Casimir bounds for Ni₁₅ as a pentagonal cupola

All 15 sites are Ni²⁺ (s = 1). H = Σ J Sᵢ·Sⱼ over 25 bonds (model values, cm⁻¹):
J = 20 on 1–11, 2–11, 3–12, 4–12, 5–13, 6–13, 7–14, 8–14, 9–15, 10–15, 11–12, 11–15, 12–13, 13–14, 14–15
J = −4 on 1–2, 1–10, 2–3, 3–4, 4–5, 5–6, 6–7, 7–8, 8–9, 9–10
Bound E₀, the lowest of its 1.4×10⁷ energies, by splitting H into solvable pieces.

Bounds are rounded outwards (lower ones down, upper ones up). Gaps, the slack and its shares come from the printed numbers.

If H is a sum of pieces, E₀ is at least the sum of their lowest eigenvalues. S(A) sums the spins on the sites A, so S(A)² = Σ s(s+1) + 2Σ Sᵢ·Sⱼ. Two such spins of sizes a and b, coupled to c (written a ⊗ b → c), have S(A)·S(B) = [c(c+1) − a(a+1) − b(b+1)]/2. Images are under the 10 symmetries generated by (1 2)(3 10)(4 9)(5 8)(6 7)(12 15)(13 14) and (1 3 5 7 9)(2 4 6 8 10)(11 12 13 14 15).

Minimizing each bond, E₀ ≥ −10×4×1×1 − 15×20×1×(1 + 1) = −640. That would need S₁₁·S(1,2,12,15) = −4×2 = −8, below its minimum −5.

A star is a site with some of its neighbours. A linear program shares the couplings among stars:
  10 S₁₁·S(1,2,12) ≥ −10×1×(3 + 1) = −40 [10 images]
  −4 S₁·S₂ ≥ −4×1×1 = −4; likewise S₃·S₄, S₅·S₆, S₇·S₈ and S₉·S₁₀
  −4 S₁·S₁₀ ≥ −4×1×1 = −4; likewise S₂·S₃, S₄·S₅, S₆·S₇ and S₈·S₉
Pairs in several pieces get their full J: 2×10 = 20 on 1–11, 11–12 (and pairs equivalent by symmetry). So E₀ ≥ −10×40 − 5×4 − 5×4 = −440. Triangles such as S(1,2,11)² gain nothing. Bicliques such as S(1,15)·S(10,11) gain nothing.

S(A)², S(B)² and S(A)·S(B) commute, so mixed pieces are solvable too, bonded or not:
  −0.2 S(1,11)·S(10,13,14,15) + 0.2 S(1,11)² + 0.025 S(10,13,14,15)² is least at 0 ⊗ 0 → 0: −0.2×0 + 0.2×0 + 0.025×0 = 0 [10 images]
  −0.5 S₁₁·S(3,4,12,13,14) + 0.1 S(3,4,12,13,14)² is least at 1 ⊗ 2 → 3: −0.5×2 + 0.1×6 = −0.4 [10 images]
  10.25 S₁₁·S(1,2,12,15) + 1.275 S(1,2,12,15)² is least at 1 ⊗ 4 → 3: 10.25×(−5) + 1.275×20 = −25.75 [5 images]
  −0.05 S(11,12)·S(6,13,14) + 0.025 S(11,12)² + 0.025 S(6,13,14)² is least at 0 ⊗ 0 → 0: −0.05×0 + 0.025×0 + 0.025×0 = 0 [10 images]
  −0.1 S(11,13)·S(3,4,12) + 0.025 S(11,13)² + 0.05 S(3,4,12)² is least at 0 ⊗ 0 → 0: −0.1×0 + 0.025×0 + 0.05×0 = 0 [5 images]
  −1.8 S₁·S(10,15) + 0.9 S(10,15)² is least at 1 ⊗ 1 → 2: −1.8×1 + 0.9×2 = 0 [10 images]
  6.95 S₁₁·S(1,2) − 3.525 S(1,2)² is least at 1 ⊗ 2 → 1: 6.95×(−3) − 3.525×6 = −42 [5 images]
  −2.15 S₁·S₁₂ ≥ −2.15×1×1 = −2.15; likewise S₂·S₁₅, S₃·S₁₃, S₄·S₁₁, S₅·S₁₄, S₆·S₁₂, S₇·S₁₅, S₈·S₁₃, S₉·S₁₁ and S₁₀·S₁₄
Pairs in several pieces get their full J: 2.55 + 2×0.2 + 0.1 − 7.05 = −4 on 1–2; −2×0.2 − 2×1.8 = −4 on 1–10; 10.25 + 6.95 + 1.8 + 0.4 + 2×0.2 + 0.1 + 2×0.05 = 20 on 1–11; 2.55 + 0.2 + 0.05 − 0.05 − 0.1 − 0.5 − 2.15 = 0 on 1–12; 0.2 + 0.05 − 0.05 − 0.2 = 0 on 1–13; 0.2 − 0.2 = 0 on 1–14; 2.55 + 0.2 + 0.05 − 0.1 − 2×0.2 − 0.5 − 1.8 = 0 on 1–15; 2×10.25 + 4×0.2 + 8×0.05 − 2×0.05 − 2×0.1 − 2×0.2 − 2×0.5 = 20 on 11–12; 2.55 + 2×0.2 + 3×0.05 − 6×0.05 − 4×0.2 − 4×0.5 = 0 on 11–13 (and pairs equivalent by symmetry). Subtract the squares' s(s+1) terms, 20.5×2 = 41. So E₀ ≥ −10×0.4 − 5×25.75 − 5×42 − 10×2.15 − 41 = −405.25.

Any state's mean energy bounds E₀ from above. A collinear state with 3, 4, 7…11, 13 down frustrates 1–10, 2–3, 4–5, 6–7, 14–15 and gives −14×20 − 6×4 + 4×4 + 20 = −268. In a coupled state Sᵢ acts as gᵢS(A) (projection theorem), with g = 1 at first. Joining A to B adds the energy K times the product S(A)·S(B), where K = Σ J gᵢgⱼ over the bonds between them:
  Align S(1,2,12) to 3: g = 1/3, inner bonds −4×1 = −4.
  Align S(3,4,11) to 3: g = 1/3, inner bonds −4×1 = −4.
  Align S(5,6,14) to 3: g = 1/3, inner bonds −4×1 = −4.
  Align S(7,15) to 2: g = 1/2.
  Align S(8,13) to 2: g = 1/2.
  Align S(9,10) to 2: g = 1/2, inner bonds −4×1 = −4.
  S(5,6,14) with S(8,13), 3 ⊗ 2 → 1: product (2 − 12 − 6)/2 = −8, K = 4×20×(1/3)×(1/2) = 40/3, energy −320/3; g scales by (12 − 8)/2 = 2 and −1.
  S(1,2,12) with S(3,4,11), 3 ⊗ 3 → 0: product (0 − 12 − 12)/2 = −12, K = 5×20×(1/3)×(1/3) − 4×(1/3)×(1/3) = 32/3, energy −128.
  S(5,6,8,13,14) with S(9,10), 1 ⊗ 2 → 3: product (12 − 2 − 6)/2 = 2, K = −4×(−1/2)×(1/2) = 1, energy 2; g scales by (2 + 2)/12 = 1/3 and 2/3.
  S(5,6,8,9,10,13,14) with S(7,15), 3 ⊗ 2 → 1: product (2 − 12 − 6)/2 = −8, K = −4×(2/9)×(1/2) − 4×(−1/6)×(1/2) + 2×20×(1/3)×(1/2) + 2×20×(2/9)×(1/2) = 11, energy −88.
So E₀ ≤ −4×4 − 320/3 − 128 + 2 − 88 = −1010/3, with S = 1 carried by S(5…10,13,14,15).

method | certified E₀ | relative gap to −366.54
25 bonds | ≥ −640.00 | 75%
+ 95 stars | ≥ −440.00 | 20%
+ 5 triangles | ≥ −440.00 | 20%
+ 5 bicliques | ≥ −440.00 | 20%
65 pieces as above | ≥ −405.25 | 11%
best mixed pieces found on pairs, ≤ 6 connected sites, stars or bicliques (0.1 s) | ≥ −404.23 | 10%
SDP, ⟨O†O⟩ ≥ 0 for O linear in the spins (14 moments, <0.1 s) | ≥ −571.98 | 56%
SDP, O quadratic (609 moments, 1 s) | ≥ −370.35 | 1.0%
collinear | ≤ −268.00 | 27%
coupled | ≤ −336.66 | 8.2%
matrix-product state (80 multiplets kept, S = 0, 3 s) | ≤ −366.54 | 0

Uncertified ⟨Sᵢ·Sⱼ⟩, averaged over images, in the matrix-product state (coupled state in brackets): 0.966 (0.933) on 1–2, −0.629 (−0.544) on 1–10, −1.396 (−1.289) on 1–11, −0.806 (−0.711) on 11–12. The last split's slack, −366.54 + 405.25 = 38.71, divides among its pieces by how far their means in that state (from unrounded correlations) exceed their minima:
piece | mean | minimum | share with images
−1.8 S₁·S(10,15) + 0.9 S(10,15)² | 1.05 | 0 | 27%
6.95 S₁₁·S(1,2) − 3.525 S(1,2)² | −40.3 | −42 | 22%
10.25 S₁₁·S(1,2,12,15) + 1.275 S(1,2,12,15)² | −24.5 | −25.75 | 16%
−2.15 S₁·S₁₂ | −1.73 | −2.15 | 11%
−0.5 S₁₁·S(3,4,12,13,14) + 0.1 S(3,4,12,13,14)² | 0.01 | −0.4 | 11%
−0.2 S(1,11)·S(10,13,14,15) + 0.2 S(1,11)² + 0.025 S(10,13,14,15)² | 0.36 | 0 | 9%
−0.05 S(11,12)·S(6,13,14) + 0.025 S(11,12)² + 0.025 S(6,13,14)² | 0.11 | 0 | 3%
−0.1 S(11,13)·S(3,4,12) + 0.025 S(11,13)² + 0.05 S(3,4,12)² | 0.10 | 0 | 1%